The best shape of cluster for the Kondo lattice model on the checkerboard lattice at n = 1

Spin-½ electrons move on an infinite two-dimensional lattice with sites A and B in each cell. Each site i also has a localized spin ½, labelled i′. Each cell's bonds, with the far end's cell offset in brackets, are of two types:
  α (sides): A–B, A–B(1,0), B–A(0,1), A–B(1,−1)
  β (diagonals): A–A(1,0), B–B(0,1)
Each site has six bonds.

  H = −Σ_bonds t T_ij + Σ_sites J_K S_i·S_i′,

with T_ij = Σ_σ (c†_iσ c_jσ + h.c.), n_i = n_i↑ + n_i↓ and S_i the spin at i. Here t = 1 and J_K = 0.5. There is n = 1 electron per site, and e is the ground-state energy per site.

Which of these clusters of four sites gives the highest lower bound on e? Sites are named by position, so B10 is site B of cell (1,0).
  (a) A00 B00 B01 B02
  (b) A00 B00 B01 A10
  (c) A00 B00 B01 A02
  (d) A00 B00 A01 A10
  (e) A02 B10 B11 B12
  (f) A02 B10 B11 A12
  (g) A00 B00 A01 B01
  (h) A01 B01 B10 B11
  (i) A01 B10 A11 B11

Bounds are rounded outwards (lower ones down, upper ones up), and a tiny safety margin can shift even round values. Gaps come from the printed numbers.

Averaging a ground state over the lattice's symmetries keeps its energy and gives equivalent terms equal means. All sites are equivalent. So if a cluster operator h has the same total coefficient, for each type of term, as one cell of H − μ Σ n_i, then 2e − 2μ = ⟨h⟩, which is at least the lowest level λ of h over all sectors of particle number and Sᶻ. Each bound has its own best μ, and a cluster's means refer to a mixture of the lowest states of h with the right density. A cell has four α bonds and two β bonds, so with the sites numbered as listed, equal weights are:
cluster | bonds | shape | weight of a bond (α, β) | of a site
(a) | α 12, β 23 34 | path | 4, 1 | 1/2
(b) | α 12, β 14 23 | path | 4, 1 | 1/2
(c) | α 12 34, β 23 | path | 2, 2 | 1/2
(d) | α 12 23, β 14 | path | 2, 2 | 1/2
(e) | α 13 14, β 23 34 | triangle, one dangling site | 2, 1 | 1/2
(f) | α 13 34, β 14 23 | triangle, one dangling site | 2, 1 | 1/2
(g) | α 12 23 34, β 24 | triangle, one dangling site | 4/3, 2 | 1/2
(h) | α 12 13 14, β 34 | triangle, one dangling site | 4/3, 2 | 1/2
(i) | α 12 14 23 34, β 13 24 | complete graph | 1, 1 | 1/2

Upper bounds come from trial states. Uncorrelated sites, filled at random so as to minimize just the on-site terms, have energy −0.375. A Fermi sea among frozen local spins (hardly any net spin) gives e ≤ −2.0046. Separate strips holding 2/3 of the bonds, in matrix-product states of bond dimension 50, give e ≤ −1.5837. A gap is the distance from a lower bound to −2.0046, relative to the energy −0.375 + 2.0046 = 1.6296 gained over the uncorrelated sites.

Each bound is at its best μ. N lists the particle numbers in one optimal mixture, with uncertified probabilities.
cluster | equal weights | optimized weights | gap | N | seconds
(a) | −5.1071 | −4.4777 | 152% | 2 (0.207), 4 (0.469), 5 (0.218), 6 (0.101), others (0.005) | 0.4
(b) | −4.5103 | −4.4774 | 152% | 4 | 0.1
(c) | −4.4781 | −4.4773 | 152% | 4 | 0.1
(d) | −4.4781 | −4.2480 | 138% | 4 | 0.3
(e) | −3.8163 | −3.1021 | 67% | 3 (0.01), 4 (0.98), 5 (0.01) | 0.7
(f) | −3.6079 | −3.0940 | 67% | 4 | 0.6
(g) | −3.6643 | −3.0939 | 67% | 4 | 0.5
(h) | −3.8756 | −3.1027 | 67% | 4 | 0.3
(i) | −2.1932 | −2.1932 | 12% | 4 | 0.2

Cluster (i) is best either way. Here a cluster with more bonds always gives the better optimized bound. Reweighting helps (h) most, by 0.7729.

The weights of (a), at μ = 0, round to
  h = −4 T_12 − 2 T_23 + S_2·S_2′.
With 0, 1, 2, … electrons the lowest levels are about 0.00, −4.86, −8.955, −8.955, −8.955, −8.955, −8.955, −4.86, 0.00. The proved minimum gives e ≥ −8.9554/2 = −4.4777.

The weights of (g), at μ = 2.56, round to
  h = −0.22 T_12 − 1.99 T_23 − 1.79 T_34 − 2 T_24 + 0.04 S_1·S_1′ + 0.63 S_2·S_2′ + 0.16 S_3·S_3′ + 0.17 S_4·S_4′ + 0.03 n_1 − 1.72 n_2 − 1.71 n_3 − 1.72 n_4.
The levels are about 0.00, −5.76, −11.16, −11.303, −11.310, −11.305, −11.16, −10.95, −10.24. The proved minimum gives e ≥ [−11.3101 + 2.56 × 2]/2 ≥ −3.0951. A separate certificate, not shown, has less rounded coefficients, and its own minimum over all particle numbers gives −3.0939.

For (i) the weights, at μ = 1.85, round to
  h = −4(T_12 + T_14 + T_23 + T_34)/4 − 2(T_13 + T_24)/2 + (S_1·S_1′ + S_2·S_2′ + S_3·S_3′ + S_4·S_4′)/4 − 3.7(n_1 + n_2 + n_3 + n_4)/4.
The levels are about 0.00, −4.02, −7.86, −7.97, −8.086, −8.082, −7.93, −7.66, −7.40. The proved minimum gives e ≥ [−8.0864 + 1.85 × 2]/2 = −2.1932.

The gap 0.1886 of (i) splits among the terms of H by the difference of their uncertified means:
term | coefficient per site | mean in the bound | in the best trial state | part of the gap
T_ij on α bonds | −2 | 0.665 | 0.726 | −0.122
T_ij on β bonds | −1 | 0.665 | 0.544 | 0.121
S_i·S_i′ | 0.5 | −0.398 | −0.018 | 0.190

Two shapes can share H, each adding its own λ. Pairing (i) with (a), (b), (c), (d), (e), (f), (g) or (h) gains nothing at this precision.

Result: −2.1932 ≤ e ≤ −2.0046, a gap of 12%. The lower bound comes from cluster (i), as worked above.

With J_K set to zero, the optimized bounds become (a) −4.4722, (b) −4.4722, (c) −4.4722, (d) −4.2427, (e) −3.0001, (f) −3.0001, (g) −3.0001, (h) −3.0001 and (i) −2.0001, so the lead is unchanged.